Ising asymmetric ladder, with J₁, J₂, J₃, J₄, J₅, J₆ and h

Each cell of an infinite asymmetric ladder has spins a and b, each ±1. A prime marks a spin of the previous cell, and a double prime one of the cell before that. The energy is the sum over cells of w = J₁ab + J₂aa′ + J₃bb′ + J₄ab′ + J₅aa″ + J₆bb″ − h(a + b). Bound the least energy per cell, E₀, over all sequences, for (J₁, J₂, J₃, J₄, J₅, J₆, h) = (3, 5, 4, 1, −1, 4, 6), (4, −7, 6, 2, 4, −6, 1) and (−3, 7, 3, −6, 7, −2, 4).

Write a cell (a, b) as U = ++, X = +−, Y = −+ or D = −−. A sequence is a walk v → v′ on 16 states, the last two cells, and w(x) is the cost of appending x. For any function u, u(v′) − u(v) telescopes, so E₀ ≥ min [w + u(v′) − u(v)] over all steps. Any cycle's mean cost is an upper bound, and the best u reaches the minimum mean cycle.

For (3, 5, 4, 1, −1, 4, 6), no step is cheaper than appending U to XD, so E₀ ≥ 3 − 5 − 4 − 1 − 1 − 4 − 12 = −24. Let fₖ(v) = min [w + fₖ₋₁(v′)], with f₀ = 0, be the least cost of k steps from v.

v | w(U) | w(X) | w(Y) | w(D) | f₁ | f₂ | f₃ | f₄ | f₅
UU | 4 | −6 | 0 | 2 | −6 | −16 | −26 | −40 | −48
UX | −6 | 0 | −6 | 12 | −6 | −20 | −30 | −38 | −52
UY | −6 | −16 | 10 | 12 | −16 | −24 | −38 | −44 | −56
UD | −16 | −10 | 4 | 22 | −16 | −26 | −42 | −50 | −64
XU | −4 | 2 | −8 | 10 | −8 | −24 | −32 | −46 | −52
XX | −14 | 8 | −14 | 20 | −14 | −28 | −38 | −46 | −60
XY | −14 | −8 | 2 | 20 | −14 | −18 | −32 | −40 | −56
XD | −24 | −2 | −4 | 30 | −24 | −34 | −50 | −58 | −72
YU | 6 | −4 | −2 | 0 | −4 | −18 | −26 | −42 | −50
YX | −4 | 2 | −8 | 10 | −8 | −22 | −28 | −40 | −50
YY | −4 | −14 | 8 | 10 | −14 | −22 | −36 | −42 | −54
YD | −14 | −8 | 2 | 20 | −14 | −24 | −40 | −48 | −62
DU | −2 | 4 | −10 | 8 | −10 | −26 | −34 | −48 | −54
DX | −12 | 10 | −16 | 18 | −16 | −30 | −36 | −48 | −58
DY | −12 | −6 | 0 | 18 | −12 | −16 | −30 | −38 | −54
DD | −22 | 0 | −6 | 28 | −22 | −32 | −48 | −56 | −70

Cutting the walk into free pieces of k steps gives E₀ ≥ min fₖ/k = −24, −17, −50/3, −29/2, −72/5. Karp's algorithm finds the cycle (UYXYUD), which gives E₀ ≤ −32/3, leaving gaps of 34%, 16%, 16%, 9.9%, 9.7%. Gaps are relative to the full range of the energy per cell, from the minimum to the maximum mean cycle, 116/3. Take u = min [fₖ + (32/3)k] over k = 0 to 5. Then no excess Δ = w + u(v′) − u(v) + 32/3 is negative:

v | u | Δ(U) | Δ(X) | Δ(Y) | Δ(D)
UU | 0 | 44/3 | 14/3 | 14/3 | 2
UX | 0 | 4/3 | 4 | 4/3 | 4
UY | −6 | 32/3 | 0 | 68/3 | 20
UD | −32/3 | 0 | 8/3 | 24 | 80/3
XU | −10/3 | 10 | 16 | 0 | 40/3
XX | −20/3 | 0 | 56/3 | 0 | 56/3
XY | −10/3 | 0 | 16/3 | 12 | 76/3
XD | −56/3 | 0 | 56/3 | 24 | 128/3
YU | 0 | 50/3 | 20/3 | 8/3 | 0
YX | −2/3 | 4 | 20/3 | 0 | 8/3
YY | −4 | 32/3 | 0 | 56/3 | 16
YD | −26/3 | 0 | 8/3 | 20 | 68/3
DU | −16/3 | 14 | 20 | 0 | 40/3
DX | −26/3 | 4 | 68/3 | 0 | 56/3
DY | −4/3 | 0 | 16/3 | 8 | 64/3
DD | −50/3 | 0 | 56/3 | 20 | 116/3

Δ vanishes along UD → DU → UY → YX → XY → YU → UD, which repeats (UYXYUD), so E₀ = (3J₅ − 3J₂ − J₃ − J₆ − h)/3 = −32/3. No other cycle ties. A cheapest fault, …(UYXYUD) XYUD (UYXYUD)…, pays 8/3 on UD → DX. Now vary J₄ alone. As E₀ is concave, certificates at the crossings and limits (not shown) prove the whole table.

a ground state | E₀ | range
(XY) | J₄ − 9 | J₄ ≤ −3
(UYXY) | (J₄ − 21)/2 | −3 ≤ J₄ ≤ −1/3
(UYXYUD) | −32/3 | −1/3 ≤ J₄ ≤ 13/3
(UYXX) | (−17 − J₄)/2 | 13/3 ≤ J₄ ≤ 11
(UD) | −3 − J₄ | J₄ ≥ 11

For (4, −7, 6, 2, 4, −6, 1), no step is cheaper than appending Y to UD, so E₀ ≥ −4 − 7 − 6 + 2 − 4 − 6 = −25.

v | w(U) | w(X) | w(Y) | w(D) | f₁ | f₂ | f₃ | f₄ | f₅
UU | 1 | −5 | −3 | 7 | −5 | −20 | −37 | −52 | −69
UX | −15 | 3 | −11 | 23 | −15 | −32 | −47 | −64 | −81
UY | 15 | 9 | −17 | −7 | −17 | −26 | −41 | −58 | −75
UD | −1 | 17 | −25 | 9 | −25 | −36 | −59 | −76 | −91
XU | 13 | −17 | 9 | −5 | −17 | −32 | −49 | −64 | −81
XX | −3 | −9 | 1 | 11 | −9 | −20 | −35 | −52 | −69
XY | 27 | −3 | −5 | −19 | −19 | −36 | −53 | −70 | −87
XD | 11 | 5 | −13 | −3 | −13 | −24 | −47 | −64 | −79
YU | −7 | −13 | 5 | 15 | −13 | −28 | −45 | −60 | −77
YX | −23 | −5 | −3 | 31 | −23 | −40 | −55 | −72 | −87
YY | 7 | 1 | −9 | 1 | −9 | −22 | −39 | −54 | −71
YD | −9 | 9 | −17 | 17 | −17 | −34 | −51 | −68 | −83
DU | 5 | −25 | 17 | 3 | −25 | −40 | −57 | −72 | −89
DX | −11 | −17 | 9 | 19 | −17 | −28 | −43 | −60 | −75
DY | 19 | −11 | 3 | −11 | −11 | −34 | −51 | −66 | −83
DD | 3 | −3 | −5 | 5 | −5 | −22 | −39 | −56 | −71

So E₀ ≥ min fₖ/k = −25, −20, −59/3, −19, −91/5. Karp's algorithm finds the cycle (UXYDYX), which gives E₀ ≤ −49/3, leaving gaps of 26%, 11%, 10%, 8.0%, 5.6%. Gaps are relative to the full range, 100/3. Take u = min [fₖ + (49/3)k] over k = 0 to 5. Then no excess Δ = w + u(v′) − u(v) + 49/3 is negative:

v | u | Δ(U) | Δ(X) | Δ(Y) | Δ(D)
UU | 0 | 52/3 | 34/3 | 38/3 | 38/3
UX | 0 | 2/3 | 58/3 | 0 | 118/3
UY | −2/3 | 32 | 56/3 | 0 | 22/3
UD | −32/3 | 52/3 | 130/3 | 0 | 36
XU | −2/3 | 30 | 0 | 76/3 | 4/3
XX | 0 | 38/3 | 22/3 | 12 | 82/3
XY | −16/3 | 146/3 | 34/3 | 50/3 | 0
XD | 0 | 56/3 | 62/3 | 4/3 | 40/3
YU | 0 | 28/3 | 10/3 | 62/3 | 62/3
YX | −22/3 | 0 | 56/3 | 46/3 | 164/3
YY | 0 | 70/3 | 10 | 22/3 | 44/3
YD | −8/3 | 4/3 | 82/3 | 0 | 36
DU | −26/3 | 30 | 0 | 124/3 | 52/3
DX | −2/3 | 16/3 | 0 | 62/3 | 36
DY | −2 | 112/3 | 0 | 64/3 | 14/3
DD | 0 | 32/3 | 38/3 | 28/3 | 64/3

Δ vanishes along YX → XU → UX → XY → YD → DY → YX, which repeats (UXYDYX), so E₀ = (J₂ + J₄ + 3J₆ − J₁ − 3J₃ − J₅)/3 = −49/3. No other cycle ties. A cheapest fault, …(UXYDYX) UXUXYDYX (UXYDYX)…, pays 2/3 on UX → XU. Now vary J₄ alone.

a ground state | E₀ | range
(XY) | J₄ − 5 | J₄ ≤ −19
(UXYX) | (J₄ − 29)/2 | −19 ≤ J₄ ≤ −15
(UXYDYX) | (J₄ − 51)/3 | −15 ≤ J₄ ≤ 3
(UX) | −16 | 3 ≤ J₄ ≤ 5
(UXUDYD) | (−43 − J₄)/3 | 5 ≤ J₄ ≤ 11
(X) | −7 − J₄ | J₄ ≥ 11

For (−3, 7, 3, −6, 7, −2, 4), no step is cheaper than appending U to YY, so E₀ ≥ −3 − 7 + 3 − 6 − 7 − 2 − 8 = −30.

v | w(U) | w(X) | w(Y) | w(D) | f₁ | f₂ | f₃ | f₄ | f₅
UU | −2 | 10 | −4 | −4 | −4 | −20 | −38 | −54 | −64
UX | 4 | 28 | −22 | −10 | −22 | −34 | −50 | −60 | −72
UY | −16 | −4 | 10 | 10 | −16 | −32 | −42 | −54 | −70
UD | −10 | 14 | −8 | 4 | −10 | −34 | −50 | −60 | −72
XU | 2 | 6 | 0 | −8 | −8 | −18 | −42 | −58 | −68
XX | 8 | 24 | −18 | −14 | −18 | −30 | −46 | −60 | −70
XY | −12 | −8 | 14 | 6 | −12 | −28 | −38 | −50 | −66
XD | −6 | 10 | −4 | 0 | −6 | −30 | −46 | −56 | −68
YU | −16 | −4 | 10 | 10 | −16 | −26 | −38 | −54 | −70
YX | −10 | 14 | −8 | 4 | −10 | −20 | −36 | −52 | −68
YY | −30 | −18 | 24 | 24 | −30 | −46 | −56 | −68 | −84
YD | −24 | 0 | 6 | 18 | −24 | −36 | −54 | −66 | −82
DU | −12 | −8 | 14 | 6 | −12 | −30 | −42 | −58 | −68
DX | −6 | 10 | −4 | 0 | −6 | −16 | −32 | −48 | −64
DY | −26 | −22 | 28 | 20 | −26 | −42 | −52 | −64 | −80
DD | −20 | −4 | 10 | 14 | −20 | −32 | −50 | −62 | −78

So E₀ ≥ min fₖ/k = −30, −23, −56/3, −17, −84/5. Karp's algorithm finds the cycle (UUDY), which gives E₀ ≤ −27/2, leaving gaps of 44%, 25%, 14%, 9.3%, 8.8%. Gaps are relative to the full range, 75/2. Take u = min [fₖ + (27/2)k] over k = 0 to 5. Then no excess Δ = w + u(v′) − u(v) + 27/2 is negative:

v | u | Δ(U) | Δ(X) | Δ(Y) | Δ(D)
UU | 0 | 23/2 | 14 | 9/2 | 0
UX | −19/2 | 23 | 45 | 0 | 15/2
UY | −5 | 0 | 14 | 19/2 | 14
UD | −19/2 | 9 | 37 | 0 | 33/2
XU | −4 | 39/2 | 14 | 25/2 | 0
XX | −6 | 47/2 | 75/2 | 1/2 | 0
XY | −1 | 0 | 6 | 19/2 | 6
XD | −11/2 | 9 | 29 | 0 | 17/2
YU | −5/2 | 0 | 5/2 | 21 | 33/2
YX | −1/2 | 0 | 22 | 5 | 25/2
YY | −19 | 0 | 14 | 75/2 | 42
YD | −29/2 | 0 | 28 | 19 | 71/2
DU | −4 | 11/2 | 0 | 53/2 | 14
DX | 0 | 7/2 | 35/2 | 17/2 | 8
DY | −15 | 0 | 6 | 75/2 | 34
DD | −21/2 | 0 | 20 | 19 | 55/2

Δ vanishes along DY → YU → UU → UD → DY, which repeats (UUDY), so E₀ = (J₁ + J₄ − 2J₅ − h)/2 = −27/2. No other cycle ties. A cheapest fault, …(UUDY) UXYUUDY (UUDY)…, pays 5/2 on YU → UX. Now vary J₄ alone.

a ground state | E₀ | range
(UXY) | (3J₄ − 20)/3 | J₄ ≤ −23/3
(UUDY) | (J₄ − 21)/2 | −23/3 ≤ J₄ ≤ −3
(UXYD) | −12 | −3 ≤ J₄ ≤ 3
(UUYD) | (−21 − J₄)/2 | 3 ≤ J₄ ≤ 5
(UD) | −8 − J₄ | J₄ ≥ 5